Five particles with springs and Coulomb repulsion in two dimensions: the lowest level of each permutation symmetry

Five particles of equal mass move in the two-dimensional continuum at zero total momentum, with H = Σpᵢ²/2m + Σv(rᵢⱼ) over 10 pairs and v(r) = r² + 3/r. Units are ħ = m = 1. Functions of their positions are sorted by Young diagrams, from the symmetric [5] to the antisymmetric [1,1,1,1,1]. Bound the bottom E of the spectrum for each diagram. Which orderings follow?

Bounds are rounded outwards (lower ones down, upper ones up). Gaps come from the printed numbers.

Pairs. At zero total momentum H is the sum over pairs of ap² + v with a = 2/5 (Hall–Post), so an even pair is above that operator's lowest even level, and an odd pair above its lowest odd one. These are at least 5.004 and 5.336. On average, even pairs outnumber odd ones by the diagram's content, Σ(column − row).
Stars. H is also half the sum, over each choice of a central particle, of the others moving independently around it in ap² + v with a = 1/4 (Lévy-Leblond). They must fill its levels as if each column of the diagram were one kind of fermion. Let Fₙ be the sum of the lowest n states; labels such as 1p count the levels within a partial wave. A column of length n then contributes [(5 − n)Fₙ + nFₙ₋₁]/2. The lowest states are at or above 4.784 (1s), 4.990 (1p ×2) and 5.500 (1d ×2).
diagram | content | even, odd pairs | pairs: E ≥
[5] | 10 | 10, 0 | 50.04
[4,1] | 5 | 7.5, 2.5 | 50.87
[3,2] | 2 | 6, 4 | 51.36
[3,1,1] | 0 | 5, 5 | 51.70
[2,2,1] | −2 | 4, 6 | 52.03
[2,1,1,1] | −5 | 2.5, 7.5 | 52.53
[1,1,1,1,1] | −10 | 0, 10 | 53.36
Stars beat pairs for none of these; for [1,1,1,1,1] they give 2.5 F₄ ≥ 50.66.

Upper bounds come from one determinant for each column, a product that has exactly that symmetry because the columns fill nested sets of oscillator orbitals, the lowest being exp(−r²/2s), filled in the order x, y, xx, xy, …. With Q quanta, their internal kinetic energy is (Q + 4)/2s, and their potential energy is a sum of Talmi integrals Iₖ, the means of v in the densities r²ᵏ exp(−r²/2s). As v is convex in r², any tangent α + λr² lies below it, and that solvable problem bounds E from the same side (envelope theory). The gap to the best lower bound is relative to the trial state's kinetic energy.
diagram | Q | ⟨V⟩ | s | E ≤ | envelope: E ≥ | gap
[5] | 0 | 10I₀ | 1.03 | 59.59 | 42.16 | 492%
[4,1] | 1 | (15/2)I₀ + (5/2)I₁ | 0.838 | 59.88 | 43.62 | 302%
[3,2] | 2 | (23/4)I₀ + (7/2)I₁ + (3/4)I₂ | 0.716 | 60.25 | 45.30 | 212%
[3,1,1] | 2 | 5I₀ + 5I₁ | 0.703 | 59.00 | 45.30 | 171%
[2,2,1] | 3 | (7/2)I₀ + (11/2)I₁ + I₂ | 0.616 | 58.98 | 47.16 | 122%
[2,1,1,1] | 4 | (19/8)I₀ + (15/2)I₁ − (17/8)I₂ + (9/4)I₃ | 0.558 | 59.85 | 49.18 | 102%
[1,1,1,1,1] | 6 | (79/8)I₁ − (19/4)I₂ + (39/8)I₃ | 0.47 | 59.81 | 53.58 | 59%

What follows. The bounds order 0 of the 21 pairs of diagrams.